Diffusion coefficient of an exclusion process whose hops depend on four neighbours

Each site of an infinite chain is empty (0) or holds a particle (1). Strings of adjacent sites change at these rates:
001000 ⇌ 000100: 1 both ways
001001 ⇌ 000101: 1 both ways
001011 ⇌ 000111: 1 both ways
011010 ⇌ 010110: 1 both ways
011011 ⇌ 010111: 5 both ways
101000 ⇌ 100100: 1 both ways
101001 ⇌ 100101: 1 both ways
101011 ⇌ 100111: 1 both ways
111000 ⇌ 110100: 1 both ways
111001 ⇌ 110101: 1 both ways
111010 ⇌ 110110: 5 both ways
111011 ⇌ 110111: 1 both ways
In equilibrium the sites are independent, and 0, 1 have probabilities 1/3, 2/3. Particles are conserved, so there is no gap: if nothing else is conserved, hydrodynamics predicts that a wave of small wave number k relaxes at the rate Dk². Bound the Green–Kubo coefficient D.

Bounds are rounded outwards (lower ones down, upper ones up). Percentages come from the printed bounds, and the one after “at least” is rounded down.

The density is 2/3, and the particle number's variance per site is χ = 2/9. By the Varadhan–Spohn formula, Dχ is the infimum of ΣPc(d + δG)². The sum is over the forward moves, of probability P, rate c and particle displacement d, and δG is the change in any weighted count G of local patterns. G = 0 gives Dχ ≤ (2/729) + (4/729) + (8/729) + (8/729) + (16/729)(5) + (4/729) + (8/729) + (16/729) + (8/729) + (16/729) + (16/729)(5) + (32/729) = 266/729, so D ≤ 133/81.

Upper bounds. Let N count a pattern, with * for any site. Scaling one count optimally removes b²/A, where b = ΣPc·d·δG and A = ΣPc·δG². For G = N(1*11) − N(11*1), the flux Pc splits by (d, δG) as (1, −1): 80/2187, (1, 0): 1522/6561, (1, 1): 592/6561, (1, 2): 40/6561. The distinct gains from a pattern of up to 5 sites that contains no 0, alone or less its mirror image:
G | b | A | D ≤
N(1*11) | 8/243 | 968/6561 | 1.609
N(1**11) | −112/6561 | 0.3300 | 1.639
N(1*111) | 32/6561 | 1376/6561 | 1.642
N(1*11) − N(11*1) | 16/243 | 992/6561 | 1.513
N(1**11) − N(11**1) | −224/6561 | 0.1181 | 1.598
N(1*111) − N(111*1) | 64/6561 | 640/6561 | 1.638
Together, N(1*11) − N(11*1) and N(1*111) − N(111*1) have A = [[2976,1216], [1216,1920]]/19683 and b = (16/243, 64/6561). The weights −A⁻¹b = (−0.532, 0.237) remove b·A⁻¹b, and give D ≤ 1.495.

Lower bounds. Take other reversible rates a, of either sign, on the same moves, such that forward minus backward rates in a window equal h(window less its last site) − h(window less its first). Then ΣPa·δG = 0 for every G, and Cauchy–Schwarz gives Dχ ≥ (ΣPad)²/Σ(Pa²/c).
With each rule padded to 6 sites, take a = 2 for 001000→000100, 2 for 001001→000101, 3 for 001011→000111, 1 for 011010→010110, 4 for 011011→010111, 2 for 101000→100100, 2 for 101001→100101, 3 for 101011→100111, 3 for 111000→110100, 3 for 111001→110101, 4 for 111010→110110, 7 for 111011→110111. Then h = 2[**1**] − 2[**11*] + 3[**111] + 2[*1*1*] − 3[*1*11] − 2[*11**] + 3[*111*] − 3[11*1*] + 3[111**], where brackets test a pattern. So Dχ ≥ (20/27)²/(2.9937), and D ≥ 0.8247.

Optimizing over all patterns, or all such rates, within a window:
sites | independent choices of a | D ≥ | D ≤ | seconds
2 | – | – | 1.642 | <0.01
3 | – | – | 1.642 | <0.01
4 | – | – | 1.513 | <0.01
5 | – | – | 1.494 | 0.01
6 | 2 | 0.8248 | 1.315 | 0.02
7 | – | – | 1.309 | 0.1
8 | 4 | 0.9974 | 1.298 | 0.5
10 | 11 | 1.123 | – | 1

So 1.123 ≤ D ≤ 1.298, a width of 13% of the upper bound. The uncorrelated estimate G = 0 is too high by at least 26%. With the same rates at other densities (a on 8 sites, G on 7):
density | bound from G = 0 | D ≥ | D ≤
2/11 | 0.7960 | 0.7545 | 0.7624
2/5 | 1.020 | 0.7416 | 0.8363
6/7 | 1.685 | 1.254 | 1.510
18/19 | 1.353 | 1.232 | 1.314